# Selected configuration interaction with a rigorous bound on everything left out: 6 electrons in 5 orbitals of the molecule OC1=NCN1

The molecule C₂H₄N₂O (SMILES OC1=NCN1, with its heavy atoms numbered from the left). Bond lengths in Å: O–C2 1.32; C2–N5 1.37. We keep 6 electrons in 5 localized RHF/6-31G orbitals, and freeze the other 32. Filled in the mean field: 1 = σ(O–C2), 2 = sp(N5), 3 = σ(C2–N5). Empty: 4 = σ*(C2–N5), 5 = σ*(O–C2). The exchange integrals (pq|pq) listed below are rounded up, to keep the repulsion positive.

H = Σ h_pq E_pq + ½ Σ (pq|rs) (E_pq E_rs − δ_qr E_ps), where E_pq = a†_p↑ a_q↑ + a†_p↓ a_q↓. It is defined by these rounded integrals, in units of 5 millihartree, with h_pq = h_qp and (pq|rs) = (qp|rs) = (rs|pq). Any others are zero.
h11 = −654, h22 = −545, h33 = −708, h44 = −481, h55 = −412, h12 = 1, h13 = −22, h14 = −15, h15 = 29, h23 = −22, h24 = 16, h25 = −1, h34 = 15, h35 = 1, h45 = 25
(11|11) = 169, (11|22) = 53, (11|33) = 79, (11|44) = 85, (11|55) = 147, (22|22) = 133, (22|33) = 108, (22|44) = 104, (22|55) = 57, (33|33) = 155, (33|44) = 139, (33|55) = 87, (44|44) = 137, (44|55) = 93, (55|55) = 141
(12|12) = 1, (13|13) = 2, (14|14) = 4, (15|15) = 37, (23|23) = 10, (24|24) = 6, (25|25) = 1, (34|34) = 35, (35|35) = 4, (45|45) = 6
(11|12) = −1, (11|13) = 1, (11|14) = −4, (11|15) = 17, (11|24) = −3, (11|25) = −1, (11|34) = 19, (11|35) = −7, (11|45) = −3, (22|13) = −1, (22|14) = 5, (22|15) = −8, (22|23) = 7, (22|24) = −2, (22|25) = 1, (22|34) = −24, (22|35) = 3, (22|45) = −3, (33|13) = 1, (33|14) = 7, (33|15) = −17, (33|23) = 2, (33|24) = −5, (33|34) = −7, (33|35) = 4, (33|45) = −2, (44|13) = 1, (44|14) = 5, (44|15) = −18, (44|23) = 1, (44|24) = −4, (44|34) = −3, (44|35) = 3, (44|45) = −1, (55|13) = 1, (55|14) = −3, (55|15) = 6, (55|24) = −3, (55|25) = −1, (55|34) = 21, (55|35) = −4
(13|14) = 2, (13|15) = −2, (13|34) = 3, (13|35) = −2, (13|45) = −2, (14|15) = −2, (14|34) = −1, (14|35) = −2, (14|45) = −3, (15|24) = 1, (15|34) = −7, (15|35) = −2, (15|45) = −3, (23|24) = −5, (23|34) = −3, (23|45) = −1, (24|34) = −1, (25|34) = −1, (34|35) = −2, (34|45) = 2, (35|45) = 4

Proved bounds are rounded outwards, and the gaps between them come from the printed numbers. Means, estimates and other approximate numbers below are rounded one at a time, so a list of them can miss its exact total in the last digit, and one that shows as zero may just be small.

Let E be the lowest energy of 6 electrons with total spin 0. Diagonalizing H among a few configurations gives an upper bound, and second-order perturbation theory estimates what the others add. The aim is to turn that estimate into a lower bound, without using any matrix element between two of the others. Write n1 = E_11, T12 = E_12 + E_21 and so on.

## A cheap bound that depends only on the occupations

Let δn = n − (2, 2, 2, 0, 0), and let X_pq be δn_p for p = q and T_pq for p < q. Let W = ½ Σ (pq|rs) X_pq X_rs, summed over p ≤ q and r ≤ s. Then H − W is a one-electron operator, which is h plus the mean field's Hartree potential, less its Hartree energy and the self-interaction ½ Σ (pr|rq) E_pq:
H − W = −2510 − 158.5 δn1 − 32.5 δn2 − 127 δn3 + 81 δn4 + 75.5 δn5 − 0.5 T12 − 19.5 T13 + 0.5 T14 + 4 T15 − 8 T23 + 0.5 T24 − T25 − 4.5 T34 + T35 + 11.5 T45
Completing the square on each T in W leaves a screened repulsion between the δn alone. Rounded, with its diagonal lowered until an exact Cholesky factorization shows that W − W′ is a sum of squares, it is
W′ = 63 δn1² + 48.5 δn2² + 53 δn3² + 53.5 δn4² + 58 δn5² + 82 δn1 δn2 + 109 δn1 δn3 + 108 δn1 δn4 + 119 δn1 δn5 + 79 δn2 δn3 + 84 δn2 δn4 + 81 δn2 δn5 + 103 δn3 δn4 + 106 δn3 δn5 + 107 δn4 δn5
Squaring a_p ± a_q and its adjoint shows that ±T_pq is at most n_p + n_q, at most 4 − n_p − n_q, and so at most 2. Bound each T in H − W by the first of these if the mean field puts fewer than two electrons in p and q, by the second if it puts more, and otherwise by 2. Then H ≥ M, where
M = −2533 − 138.5 δn1 − 24 δn2 − 99.5 δn3 + 69.5 δn4 + 64 δn5 + W′

From here on, write the occupations in a row, and measure energies from that of the mean-field determinant 22200, which is −2423. M is −110 there, so it is a poor bound by itself. But it is positive for most occupations, and only one of the 45 ways to occupy the orbitals with this spin has M ≤ 0:
22200: −110

## Completing the square on the coupling

Let P project on some chosen occupations, with all their spin couplings, and Q on the rest. Take an energy L below the M of all the rest, and let D = Q (M − L) Q and C = Q H P. Then
H − L = (D + C)† D⁻¹ (D + C) + Q (H − M) Q + [P (H − L) P − C† D⁻¹ C].
The first two terms are nonnegative, so E ≥ L whenever the small matrix in brackets is. That matrix is second-order perturbation theory, with M in its denominators in place of the true energies. In each round below, the matrix in brackets was checked to be positive in exact arithmetic, and the upper bound, which is the lowest eigenvalue of PHP rounded up, was checked too. We stop if the two bounds differ by less than 1 millihartree plus 12% of the upper bound's size. Start with P as the occupations just listed.

## Round 1

P has one state. The upper bound is 0.00, and the highest L that works is −11.15. The lowest eigenvector x of the matrix in brackets has its main weights of about 1.00 on 22200.
For the main occupations outside P, the table shows the length v of the part of Hx that has them, the mean energy H̄ of that part, and how much it lowers the energy of x in perturbation theory and in the bound. The table has up to ten of them, those for which its last column is largest.

| occupations | v | H̄ | M | v²/(H̄ − L) | v²/(M − L) |
| --- | --- | --- | --- | --- | --- |
| 22020 | 35.00 | 448.0 | 242 | 2.67 | 4.84 |
| 22002 | 4.00 | 594.0 | 237 | 0.03 | 0.06 |
| 21210 | 1.41 | 139.0 | 1.5 | 0.01 | 0.16 |
| 21201 | 2.83 | 174.0 | 3.5 | 0.04 | 0.55 |
| 20220 | 6.00 | 328.0 | 149 | 0.11 | 0.22 |
| 12210 | 2.83 | 277.0 | 106.5 | 0.03 | 0.07 |
| 12201 | 2.83 | 279.0 | 94.5 | 0.03 | 0.08 |
| 12111 | 12.49 | 521.2 | 269 | 0.29 | 0.56 |
| 02220 | 4.00 | 682.0 | 340 | 0.02 | 0.05 |
| 02202 | 37.00 | 500.0 | 303 | 2.68 | 4.36 |

Summed over everything outside P, with unrounded values, the energy of x is lowered by about 6.00 in perturbation theory and by 11.14 in the bound.
In the table, the difference is largest for 22020, 21201 and 02202, so move those into P.

## Round 2

P has four states. The upper bound is −5.45, and the highest L that works is −6.94. The lowest eigenvector x of the matrix in brackets has its main weights of about 0.99 on 22200.

| occupations | v | H̄ | M | v²/(H̄ − L) | v²/(M − L) |
| --- | --- | --- | --- | --- | --- |
| 22011 | 4.22 | 481.0 | 235 | 0.04 | 0.07 |
| 22002 | 3.37 | 594.0 | 237 | 0.02 | 0.05 |
| 21210 | 1.57 | 139.0 | 1.5 | 0.02 | 0.29 |
| 20220 | 5.20 | 328.0 | 149 | 0.08 | 0.17 |
| 12210 | 3.45 | 277.0 | 106.5 | 0.04 | 0.10 |
| 12120 | 3.55 | 484.0 | 284 | 0.03 | 0.04 |
| 12111 | 10.88 | 514.0 | 269 | 0.23 | 0.43 |
| 12102 | 4.79 | 466.0 | 263 | 0.05 | 0.08 |
| 02211 | 4.58 | 551.0 | 317 | 0.04 | 0.06 |
| 02022 | 5.38 | 948.0 | 663 | 0.03 | 0.04 |

Summed over everything outside P, with unrounded values, the energy of x is lowered by about 0.63 in perturbation theory and by 1.52 in the bound.
In the table, the difference is largest for 21210, 20220, 12210 and 12111, so move those into P.

## Round 3

P has nine states. The upper bound is −5.82, and the highest L that works is −6.34. The lowest eigenvector x of the matrix in brackets has its main weights of about 0.99 on 22200.

Summed over everything outside P, with unrounded values, the energy of x is lowered by about 0.26 in perturbation theory and by 0.53 in the bound.
The two bounds are now close, so stop here.

## Result

So −2429.34 ≤ E ≤ −2428.82 is proved for this Hamiltonian. The window is 0.52 wide (about 2.6 millihartree), against the 5.82 by which the upper bound lies below the mean-field determinant. Diagonalizing in floating point gives E ≈ −2429.08, which isn't part of the proof.

# The same method for 6 electrons in 5 orbitals of the molecule OC1=NCN1 with its C2–N5 bond stretched to 1.80 Å

The molecule C₂H₄N₂O (SMILES OC1=NCN1, with its heavy atoms numbered from the left), with its C2–N5 bond stretched from 1.37 to 1.80 Å. Bond lengths in Å: O–C2 1.29. We keep 6 electrons in 5 localized RHF/6-31G orbitals, and freeze the other 32. Filled in the mean field: 1 = σ(O–C2), 2 = sp(N5), 3 = σ(C2–N5). Empty: 4 = σ*(C2–N5), 5 = σ*(O–C2). The exchange integrals (pq|pq) listed below are rounded up, to keep the repulsion positive.

H = Σ h_pq E_pq + ½ Σ (pq|rs) (E_pq E_rs − δ_qr E_ps), where E_pq = a†_p↑ a_q↑ + a†_p↓ a_q↓. It is defined by these rounded integrals, in millihartree, with h_pq = h_qp and (pq|rs) = (qp|rs) = (rs|pq). Any others are zero.
h11 = −3159, h22 = −2622, h33 = −2789, h44 = −2352, h55 = −1817, h12 = 12, h13 = −102, h14 = −60, h15 = 70, h23 = −147, h24 = 94, h25 = −3, h34 = 67, h35 = 18, h45 = 80
(11|11) = 857, (11|22) = 212, (11|33) = 353, (11|44) = 401, (11|55) = 741, (22|22) = 757, (22|33) = 466, (22|44) = 466, (22|55) = 221, (33|33) = 590, (33|44) = 563, (33|55) = 373, (44|44) = 577, (44|55) = 423, (55|55) = 706
(12|12) = 1, (13|13) = 10, (14|14) = 20, (15|15) = 180, (23|23) = 34, (24|24) = 36, (25|25) = 1, (34|34) = 174, (35|35) = 15, (45|45) = 28
(11|12) = −3, (11|13) = 6, (11|14) = −33, (11|15) = 82, (11|23) = 6, (11|24) = −19, (11|25) = −1, (11|34) = 119, (11|35) = −30, (11|45) = −35, (22|13) = −6, (22|14) = 24, (22|15) = −21, (22|23) = 18, (22|25) = 4, (22|34) = −156, (22|35) = 9, (22|45) = −3, (33|12) = −3, (33|13) = 12, (33|14) = 33, (33|15) = −59, (33|23) = 27, (33|24) = −33, (33|34) = −13, (33|35) = 10, (33|45) = −1, (44|12) = −2, (44|13) = 12, (44|14) = 28, (44|15) = −64, (44|23) = 17, (44|24) = −26, (44|34) = 2, (44|35) = 7, (55|12) = −2, (55|13) = 5, (55|14) = −27, (55|15) = 32, (55|23) = 5, (55|24) = −20, (55|25) = −2, (55|34) = 127, (55|35) = −14, (55|45) = −13
(12|13) = −1, (12|14) = −1, (12|23) = −2, (12|24) = 3, (12|34) = −1, (12|35) = 1, (12|45) = 1, (13|14) = 11, (13|15) = −14, (13|24) = −1, (13|34) = 19, (13|35) = −8, (13|45) = −10, (14|15) = −23, (14|23) = 2, (14|24) = −2, (14|25) = 1, (14|35) = −7, (14|45) = −10, (15|23) = 1, (15|24) = 5, (15|34) = −33, (15|35) = −13, (15|45) = −27, (23|24) = −32, (23|25) = 1, (23|34) = −10, (23|35) = −1, (23|45) = −2, (24|25) = −1, (24|34) = −5, (25|34) = −2, (25|35) = −1, (25|45) = −1, (34|35) = −5, (34|45) = 1, (35|45) = 18

Let E be the lowest energy of 6 electrons with total spin 0.

## A cheap bound that depends only on the occupations

Let δn = n − (2, 2, 2, 0, 0), and let X_pq be δn_p for p = q and T_pq for p < q. Let W = ½ Σ (pq|rs) X_pq X_rs, summed over p ≤ q and r ≤ s. Then H − W is a one-electron operator, which is h plus the mean field's Hartree potential, less its Hartree energy and the self-interaction ½ Σ (pr|rq) E_pq:
H − W = −11328 − 849 δn1 − 166.5 δn2 − 382.5 δn3 + 90.5 δn4 + 388 δn5 + 2.5 T12 − 79.5 T13 − 7 T14 + 26 T15 − 64 T23 + 9 T24 + 2.5 T25 − 26 T34 + 4 T35 + 23 T45
Completing the square on each T in W leaves a screened repulsion between the δn alone. Rounded, with its diagonal lowered until an exact Cholesky factorization shows that W − W′ is a sum of squares, it is
W′ = 281 δn1² + 269.5 δn2² + 228.5 δn3² + 241.5 δn4² + 256.5 δn5² + 405 δn1 δn2 + 451 δn1 δn3 + 470 δn1 δn4 + 514 δn1 δn5 + 386 δn2 δn3 + 420 δn2 δn4 + 398 δn2 δn5 + 456 δn3 δn4 + 436 δn3 δn5 + 462 δn4 δn5
Squaring a_p ± a_q and its adjoint shows that ±T_pq is at most n_p + n_q, at most 4 − n_p − n_q, and so at most 2. Bound each T in H − W by the first of these if the mean field puts fewer than two electrons in p and q, by the second if it puts more, and otherwise by 2. Then H ≥ M, where
M = −11477 − 767 δn1 − 100 δn2 − 239 δn3 + 67.5 δn4 + 365 δn5 + W′

From here on, write the occupations in a row, and measure energies from that of the mean-field determinant 22200, which is −10902. M is −575 there, so it is a poor bound by itself. But it is positive for most occupations, and only four of the 45 ways to occupy the orbitals with this spin have M ≤ 0:
22200: −575, 22110: −254.5, 21210: −316.5, 21120: −3

## Completing the square on the coupling

In each round below, the matrix in brackets was checked to be positive in exact arithmetic, and the upper bound, which is the lowest eigenvalue of PHP rounded up, was checked too. Start with P as the occupations just listed.

## Round 1

P has four states. The upper bound is 0.0, and the highest L that works is −157.1. The lowest eigenvector x of the matrix in brackets has its main weights of about 0.99 on 22200.

| occupations | v | H̄ | M | v²/(H̄ − L) | v²/(M − L) |
| --- | --- | --- | --- | --- | --- |
| 22020 | 184.2 | 1029 | 94 | 28.6 | 135.1 |
| 22011 | 6.7 | 1503 | 425.5 | 0.0 | 0.1 |
| 22002 | 15.7 | 2358 | 829 | 0.1 | 0.2 |
| 20220 | 48.0 | 1186 | 124 | 1.7 | 8.2 |
| 12111 | 59.4 | 2102 | 908 | 1.6 | 3.3 |
| 12102 | 19.1 | 2138 | 1247.5 | 0.2 | 0.3 |
| 02220 | 19.2 | 2792 | 1304 | 0.1 | 0.3 |
| 02211 | 31.9 | 2525 | 1507.5 | 0.4 | 0.6 |
| 02202 | 178.9 | 2639 | 1783 | 11.4 | 16.5 |
| 01122 | 18.3 | 3592 | 2367 | 0.1 | 0.1 |

Summed over everything outside P, with unrounded values, the energy of x is lowered by about 44.3 in perturbation theory and by 164.9 in the bound.
In the table, the difference is largest for 22020, so move that into P.

## Round 2

P has five states. The upper bound is −29.3, and the highest L that works is −58.7. The lowest eigenvector x of the matrix in brackets has its main weights of about 0.97 on 22200 and 0.03 on 22020.

| occupations | v | H̄ | M | v²/(H̄ − L) | v²/(M − L) |
| --- | --- | --- | --- | --- | --- |
| 22011 | 13.2 | 1503 | 425.5 | 0.1 | 0.4 |
| 22002 | 10.8 | 2358 | 829 | 0.0 | 0.1 |
| 20220 | 37.4 | 1186 | 124 | 1.1 | 7.7 |
| 12120 | 19.2 | 1550 | 640.5 | 0.2 | 0.5 |
| 12111 | 51.1 | 2076 | 908 | 1.2 | 2.7 |
| 12102 | 18.7 | 2138 | 1247.5 | 0.2 | 0.3 |
| 02220 | 17.6 | 2792 | 1304 | 0.1 | 0.2 |
| 02211 | 31.7 | 2525 | 1507.5 | 0.4 | 0.6 |
| 02202 | 177.3 | 2639 | 1783 | 11.7 | 17.1 |
| 02022 | 28.8 | 3670 | 2480 | 0.2 | 0.3 |

Summed over everything outside P, with unrounded values, the energy of x is lowered by about 15.4 in perturbation theory and by 30.2 in the bound.
In the table, the difference is largest for 20220, 12111 and 02202, so move those into P.

## Round 3

P has nine states. The upper bound is −43.0, and the highest L that works is −46.7. The lowest eigenvector x of the matrix in brackets has its main weights of about 0.96 on 22200 and 0.03 on 22020.

Summed over everything outside P, with unrounded values, the energy of x is lowered by about 1.9 in perturbation theory and by 3.7 in the bound.
The two bounds are now close, so stop here.

## Result

So −10948.7 ≤ E ≤ −10945.0 is proved for this Hamiltonian. The window is 3.7 millihartree wide, against the 43 by which the upper bound lies below the mean-field determinant. Diagonalizing in floating point gives E ≈ −10946.9, which isn't part of the proof.

# The same method for 6 electrons in 5 orbitals of the molecule OC1=NCN1 with its C2–N5 bond stretched to 2.00 Å

The molecule C₂H₄N₂O (SMILES OC1=NCN1, with its heavy atoms numbered from the left), with its C2–N5 bond stretched from 1.37 to 2.00 Å. Bond lengths in Å: O–C2 1.28. We keep 6 electrons in 5 localized RHF/6-31G orbitals, and freeze the other 32. Filled in the mean field: 1 = σ(O–C2), 2 = sp(N5), 3 = σ(C2–N5). Empty: 4 = σ*(C2–N5), 5 = σ*(O–C2). The exchange integrals (pq|pq) listed below are rounded up, to keep the repulsion positive.

H = Σ h_pq E_pq + ½ Σ (pq|rs) (E_pq E_rs − δ_qr E_ps), where E_pq = a†_p↑ a_q↑ + a†_p↓ a_q↓. It is defined by these rounded integrals, in millihartree, with h_pq = h_qp and (pq|rs) = (qp|rs) = (rs|pq). Any others are zero.
h11 = −3109, h22 = −2572, h33 = −2564, h44 = −2273, h55 = −1732, h12 = 11, h13 = −92, h14 = −50, h15 = 49, h23 = −127, h24 = 81, h25 = −1, h34 = 73, h35 = 19, h45 = 67
(11|11) = 860, (11|22) = 195, (11|33) = 332, (11|44) = 399, (11|55) = 743, (22|22) = 764, (22|33) = 451, (22|44) = 437, (22|55) = 202, (33|33) = 536, (33|44) = 514, (33|55) = 348, (44|44) = 534, (44|55) = 415, (55|55) = 708
(12|12) = 1, (13|13) = 10, (14|14) = 21, (15|15) = 179, (23|23) = 36, (24|24) = 36, (25|25) = 1, (34|34) = 172, (35|35) = 14, (45|45) = 28
(11|12) = −2, (11|13) = 5, (11|14) = −36, (11|15) = 82, (11|23) = 7, (11|24) = −16, (11|25) = 1, (11|34) = 125, (11|35) = −29, (11|45) = −40, (22|13) = −7, (22|14) = 23, (22|15) = −18, (22|23) = 10, (22|24) = 1, (22|25) = 1, (22|34) = −164, (22|35) = 7, (33|12) = −3, (33|13) = 12, (33|14) = 31, (33|15) = −51, (33|23) = 27, (33|24) = −28, (33|34) = −17, (33|35) = 9, (33|45) = −1, (44|12) = −2, (44|13) = 14, (44|14) = 27, (44|15) = −56, (44|23) = 16, (44|24) = −22, (44|25) = −1, (44|34) = 13, (44|35) = 5, (44|45) = −1, (55|12) = −2, (55|13) = 4, (55|14) = −29, (55|15) = 33, (55|23) = 6, (55|24) = −17, (55|34) = 132, (55|35) = −14, (55|45) = −18
(12|13) = −1, (12|14) = −1, (12|15) = 1, (12|23) = −2, (12|24) = 2, (12|34) = −1, (12|45) = 1, (13|14) = 11, (13|15) = −15, (13|24) = −1, (13|34) = 20, (13|35) = −6, (13|45) = −9, (14|15) = −26, (14|23) = 2, (14|24) = −2, (14|34) = 3, (14|35) = −6, (14|45) = −8, (15|24) = 4, (15|25) = 1, (15|34) = −32, (15|35) = −14, (15|45) = −29, (23|24) = −34, (23|34) = −7, (23|45) = −1, (24|34) = −4, (25|35) = −1, (25|45) = −1, (34|35) = −4, (34|45) = −2, (35|45) = 17

Let E be the lowest energy of 6 electrons with total spin 0.

## A cheap bound that depends only on the occupations

Let δn = n − (2, 2, 2, 0, 0), and let X_pq be δn_p for p = q and T_pq for p < q. Let W = ½ Σ (pq|rs) X_pq X_rs, summed over p ≤ q and r ≤ s. Then H − W is a one-electron operator, which is h plus the mean field's Hartree potential, less its Hartree energy and the self-interaction ½ Σ (pr|rq) E_pq:
H − W = −10935 − 870.5 δn1 − 171 δn2 − 310 δn3 + 31.5 δn4 + 389 δn5 + 2.5 T12 − 74 T13 − 6 T14 + 24.5 T15 − 54.5 T23 + 10 T24 + 2 T25 − 34 T34 + 4 T35 + 9.5 T45
Completing the square on each T in W leaves a screened repulsion between the δn alone. Rounded, with its diagonal lowered until an exact Cholesky factorization shows that W − W′ is a sum of squares, it is
W′ = 273.5 δn1² + 277.5 δn2² + 211 δn3² + 228.5 δn4² + 245 δn5² + 394 δn1 δn2 + 435 δn1 δn3 + 460 δn1 δn4 + 493 δn1 δn5 + 368 δn2 δn3 + 397 δn2 δn4 + 386 δn2 δn5 + 428 δn3 δn4 + 422 δn3 δn5 + 450 δn4 δn5
Squaring a_p ± a_q and its adjoint shows that ±T_pq is at most n_p + n_q, at most 4 − n_p − n_q, and so at most 2. Bound each T in H − W by the first of these if the mean field puts fewer than two electrons in p and q, by the second if it puts more, and otherwise by 2. Then H ≥ M, where
M = −11096 − 794 δn1 − 114 δn2 − 181.5 δn3 + 22 δn4 + 379.5 δn5 + W′

From here on, write the occupations in a row, and measure energies from that of the mean-field determinant 22200, which is −10512. M is −584 there, so it is a poor bound by itself. But it is positive for most occupations, and only five of the 45 ways to occupy the orbitals with this spin have M ≤ 0:
22200: −584, 22110: −369, 22020: −131, 21210: −339, 21120: −124

## Completing the square on the coupling

In each round below, the matrix in brackets was checked to be positive in exact arithmetic, and the upper bound, which is the lowest eigenvalue of PHP rounded up, was checked too. Start with P as the occupations just listed.

## Round 1

P has five states. The upper bound is −37.7, and the highest L that works is −65.1. The lowest eigenvector x of the matrix in brackets has its main weights of about 0.95 on 22200 and 0.04 on 22020.

| occupations | v | H̄ | M | v²/(H̄ − L) | v²/(M − L) |
| --- | --- | --- | --- | --- | --- |
| 22011 | 9.2 | 1315 | 248 | 0.1 | 0.3 |
| 20220 | 34.7 | 1124 | 124 | 1.0 | 6.4 |
| 12210 | 9.1 | 1047 | 274 | 0.1 | 0.2 |
| 12120 | 18.5 | 1353 | 493 | 0.2 | 0.6 |
| 12111 | 47.2 | 1965 | 833 | 1.1 | 2.5 |
| 12102 | 20.4 | 2095 | 1220 | 0.2 | 0.3 |
| 02220 | 17.7 | 2648 | 1216 | 0.1 | 0.2 |
| 02211 | 35.2 | 2489 | 1517 | 0.5 | 0.8 |
| 02202 | 174.5 | 2686 | 1865 | 11.1 | 15.8 |
| 02022 | 36.9 | 3450 | 2330 | 0.4 | 0.6 |

Summed over everything outside P, with unrounded values, the energy of x is lowered by about 14.9 in perturbation theory and by 28.1 in the bound.
In the table, the difference is largest for 20220, 12111 and 02202, so move those into P.

## Round 2

P has nine states. The upper bound is −50.7, and the highest L that works is −55.1. The lowest eigenvector x of the matrix in brackets has its main weights of about 0.94 on 22200 and 0.05 on 22020.

Summed over everything outside P, with unrounded values, the energy of x is lowered by about 2.3 in perturbation theory and by 4.5 in the bound.
The two bounds are now close, so stop here.

## Result

So −10567.1 ≤ E ≤ −10562.7 is proved for this Hamiltonian. The window is 4.4 millihartree wide, against the 50.7 by which the upper bound lies below the mean-field determinant. Diagonalizing in floating point gives E ≈ −10564.9, which isn't part of the proof.

# The same method for 11 electrons in 7 orbitals of ClO at 1.36 Å

ClO, with its nuclei 1.36 Å apart along z. We keep 11 electrons in 7 localized ROHF/cc-pVTZ orbitals of the doublet, and freeze the other 14. Filled in the mean field: 1 = s(Cl), 2 = px(O), 3 = πy(Cl–O), 4 = px(Cl), 5 = σ(Cl–O). Half filled: 6 = πy*(Cl–O). Empty: 7 = σ*(Cl–O). The exchange integrals (pq|pq) listed below are rounded up, to keep the repulsion positive.

H = Σ h_pq E_pq + ½ Σ (pq|rs) (E_pq E_rs − δ_qr E_ps), where E_pq = a†_p↑ a_q↑ + a†_p↓ a_q↓. It is defined by these rounded integrals, in units of 10 millihartree, with h_pq = h_qp and (pq|rs) = (qp|rs) = (rs|pq). Any others are zero.
h11 = −520, h22 = −539, h33 = −519, h44 = −478, h55 = −680, h66 = −501, h77 = −495, h15 = −27, h17 = −37, h24 = −23, h36 = 35, h57 = 27
(11|11) = 62, (11|22) = 30, (11|33) = 45, (11|44) = 54, (11|55) = 42, (11|66) = 38, (11|77) = 45, (22|22) = 78, (22|33) = 46, (22|44) = 33, (22|55) = 67, (22|66) = 58, (22|77) = 55, (33|33) = 50, (33|44) = 44, (33|55) = 55, (33|66) = 47, (33|77) = 49, (44|44) = 54, (44|55) = 45, (44|66) = 37, (44|77) = 44, (55|55) = 90, (55|66) = 58, (55|77) = 67, (66|66) = 56, (66|77) = 51, (77|77) = 58
(12|12) = 1, (13|13) = 7, (14|14) = 12, (15|15) = 2, (16|16) = 5, (17|17) = 6, (23|23) = 2, (24|24) = 1, (25|25) = 7, (26|26) = 3, (27|27) = 3, (34|34) = 3, (35|35) = 6, (36|36) = 15, (37|37) = 3, (45|45) = 2, (46|46) = 2, (47|47) = 3, (56|56) = 4, (57|57) = 15, (67|67) = 3
(11|17) = −4, (11|24) = −1, (11|36) = 11, (11|57) = 8, (22|17) = 7, (22|24) = 2, (22|36) = −18, (22|57) = −17, (33|15) = 2, (33|17) = 4, (33|24) = 1, (33|36) = −1, (44|15) = 1, (44|17) = 1, (44|36) = 7, (44|57) = 7, (55|15) = 2, (55|17) = 9, (55|24) = 3, (55|36) = −11, (55|57) = −11, (66|17) = 4, (66|24) = 1, (66|36) = −11, (66|57) = −10, (77|15) = 1, (77|17) = 5, (77|24) = 1, (77|36) = −5, (77|57) = −6
(12|14) = −1, (13|16) = 5, (13|35) = 2, (13|37) = 2, (13|67) = 1, (14|25) = 2, (14|27) = 1, (14|45) = 2, (14|47) = 2, (15|17) = 2, (15|24) = 1, (15|36) = 1, (15|57) = 2, (16|35) = 2, (16|37) = 1, (16|56) = −1, (16|67) = 1, (17|24) = 1, (17|36) = −3, (17|57) = −2, (23|26) = −2, (24|36) = −1, (25|27) = −3, (25|45) = 2, (25|47) = 1, (34|46) = 1, (35|37) = 1, (35|56) = −3, (35|67) = 3, (36|57) = 11, (37|56) = 1, (45|47) = 2, (56|67) = −2

Let E be the lowest energy of 11 electrons with total spin 1/2.

## A cheap bound that depends only on the occupations

Let δn = n − (2, 2, 2, 2, 2, 1, 0), and let X_pq be δn_p for p = q and T_pq for p < q. Let W = ½ Σ (pq|rs) X_pq X_rs, summed over p ≤ q and r ≤ s. Then H − W is a one-electron operator, which is h plus the mean field's Hartree potential, less its Hartree energy and the self-interaction ½ Σ (pr|rq) E_pq:
H − W = −3480 − 63.5 δn1 − 20.5 δn2 − 35 δn3 − 19.5 δn4 − 87 δn5 − 13 δn6 + 30.5 δn7 − 18.5 T15 − 3 T17 − 13.5 T24 + 5.5 T36 − 0.5 T57
Completing the square on each T in W leaves a screened repulsion between the δn alone. Rounded, with its diagonal lowered until an exact Cholesky factorization shows that W − W′ is a sum of squares, it is
W′ = 26 δn1² + 25 δn2² + 23 δn3² + 23.5 δn4² + 32.5 δn5² + 23 δn6² + 25.5 δn7² + 44 δn1 δn2 + 47 δn1 δn3 + 50 δn1 δn4 + 52 δn1 δn5 + 47 δn1 δn6 + 50 δn1 δn7 + 43 δn2 δn3 + 41 δn2 δn4 + 46 δn2 δn5 + 42 δn2 δn6 + 45 δn2 δn7 + 43 δn3 δn4 + 50 δn3 δn5 + 45 δn3 δn6 + 46 δn3 δn7 + 46 δn4 δn5 + 42 δn4 δn6 + 45 δn4 δn7 + 47 δn5 δn6 + 56 δn5 δn7 + 45 δn6 δn7
Squaring a_p ± a_q and its adjoint shows that ±T_pq is at most n_p + n_q, at most 4 − n_p − n_q, and so at most 2. Bound each T in H − W by the first of these if the mean field puts fewer than two electrons in p and q, by the second if it puts more, and otherwise by 2. Then H ≥ M, where
M = −3492.5 − 45 δn1 − 7 δn2 − 29.5 δn3 − 6 δn4 − 68.5 δn5 − 7.5 δn6 + 30.5 δn7 + W′

From here on, write the occupations in a row, and measure energies from that of the mean-field determinant 2222210, which is −3434. M is −58.5 there, so it is a poor bound by itself. But it is positive for most occupations, and only eleven of the 77 ways to occupy the orbitals with this spin have M ≤ 0:
2222210: −58.5, 2222201: −17, 2221220: −55.5, 2221211: −18, 2220221: −10, 2212220: −35.5, 2122220: −53, 2122211: −15.5, 2121221: −13.5, 2022221: −2, 1222220: −19

## Completing the square on the coupling

In each round below, the matrix in brackets was checked to be positive in exact arithmetic, and the upper bound, which is the lowest eigenvalue of PHP rounded up, was checked too. Start with P as the occupations just listed.

## Round 1

P has 14 states. The upper bound is −0.54, and the highest L that works is −8.50. The lowest eigenvector x of the matrix in brackets has its main weights of about 0.38 on 2221220 and 0.62 on 2122220.
So L is now limited by a state that is unlike the mean field. What lowers it most is its coupling to 2221121, whose M is 53 above L, though that gives under half of the total lowering.

| occupations | v | H̄ | M | v²/(H̄ − L) | v²/(M − L) |
| --- | --- | --- | --- | --- | --- |
| 2221121 | 12.76 | 155.4 | 44.5 | 0.99 | 3.07 |
| 2221022 | 9.23 | 275.0 | 148.5 | 0.30 | 0.54 |
| 2122202 | 2.36 | 115.0 | 29 | 0.05 | 0.15 |
| 2122121 | 8.85 | 153.0 | 47 | 0.48 | 1.41 |
| 2122022 | 11.82 | 281.0 | 151 | 0.48 | 0.88 |
| 2120222 | 2.36 | 133.0 | 34 | 0.04 | 0.13 |
| 1221221 | 3.23 | 147.7 | 24.5 | 0.07 | 0.32 |
| 1122221 | 5.19 | 113.3 | 21 | 0.22 | 0.91 |
| 0221222 | 3.69 | 305.0 | 107.5 | 0.04 | 0.12 |
| 0122222 | 4.73 | 235.0 | 98 | 0.09 | 0.21 |

Summed over everything outside P, with unrounded values, the energy of x is lowered by about 2.91 in perturbation theory and by 8.08 in the bound.
In the table, the difference is largest for 2221121, 2122121 and 1122221, so move those into P.

## Round 2

P has 20 states. The upper bound is −2.20, and the highest L that works is −6.44. The lowest eigenvector x of the matrix in brackets has its main weights of about 1.00 on 2222210.

| occupations | v | H̄ | M | v²/(H̄ − L) | v²/(M − L) |
| --- | --- | --- | --- | --- | --- |
| 2222111 | 2.45 | 120.9 | 42.5 | 0.05 | 0.12 |
| 2222012 | 14.99 | 265.0 | 147.5 | 0.83 | 1.46 |
| 2220212 | 3.00 | 139.0 | 30.5 | 0.06 | 0.24 |
| 2212121 | 15.32 | 168.8 | 67.5 | 1.34 | 3.17 |
| 2202212 | 3.00 | 142.0 | 71.5 | 0.06 | 0.12 |
| 2022212 | 3.00 | 138.0 | 38.5 | 0.06 | 0.20 |
| 1222211 | 2.30 | 114.4 | 18.5 | 0.04 | 0.21 |
| 1222112 | 2.83 | 223.5 | 116.5 | 0.03 | 0.07 |
| 1212221 | 5.06 | 150.1 | 40.5 | 0.16 | 0.55 |
| 0222212 | 5.99 | 246.0 | 98.5 | 0.14 | 0.34 |

Summed over everything outside P, with unrounded values, the energy of x is lowered by about 2.79 in perturbation theory and by 6.49 in the bound.
In the table, the difference is largest for 2222012, 2212121 and 1212221, so move those into P.

## Round 3

P has 25 states. The upper bound is −2.32, and the highest L that works is −4.96. The lowest eigenvector x of the matrix in brackets has its main weights of about 0.35 on 2221220 and 0.64 on 2122220.
So L is now limited by a state that is unlike the mean field. What lowers it most is its coupling to 2122022, whose M is 155.96 above L, though that gives under half of the total lowering.

| occupations | v | H̄ | M | v²/(H̄ − L) | v²/(M − L) |
| --- | --- | --- | --- | --- | --- |
| 2221202 | 2.00 | 107.0 | 26.5 | 0.04 | 0.13 |
| 2221022 | 7.83 | 275.0 | 148.5 | 0.22 | 0.40 |
| 2122202 | 2.23 | 115.0 | 29 | 0.04 | 0.15 |
| 2122022 | 11.26 | 281.0 | 151 | 0.44 | 0.81 |
| 2120222 | 2.36 | 133.0 | 34 | 0.04 | 0.14 |
| 2102222 | 2.36 | 154.0 | 73 | 0.04 | 0.07 |
| 2021222 | 2.16 | 124.0 | 39.5 | 0.04 | 0.10 |
| 1221221 | 4.06 | 148.8 | 24.5 | 0.11 | 0.56 |
| 0221222 | 3.35 | 305.0 | 107.5 | 0.04 | 0.10 |
| 0122222 | 5.13 | 235.0 | 98 | 0.11 | 0.26 |

Summed over everything outside P, with unrounded values, the energy of x is lowered by about 1.15 in perturbation theory and by 2.83 in the bound.
In the table, the difference is largest for 2221202, 2221022, 2122202, 2122022, 2120222, 1221221 and 0122222, so move those into P.

## Round 4

P has 33 states. The upper bound is −3.20, and the highest L that works is −3.72. The lowest eigenvector x of the matrix in brackets has its main weights of about 0.99 on 2222210.

Summed over everything outside P, with unrounded values, the energy of x is lowered by about 0.47 in perturbation theory and by 1.45 in the bound.
More rounds would narrow the window further, at the cost of a larger matrix. But we allow only four rounds, or five if the fourth is limited by a state that is unlike the mean field.

## Result

So −3437.72 ≤ E ≤ −3437.20 is proved for this Hamiltonian. The window is 0.52 wide (about 5.2 millihartree), against the 3.2 by which the upper bound lies below the mean-field determinant. Diagonalizing in floating point gives E ≈ −3437.38, which isn't part of the proof.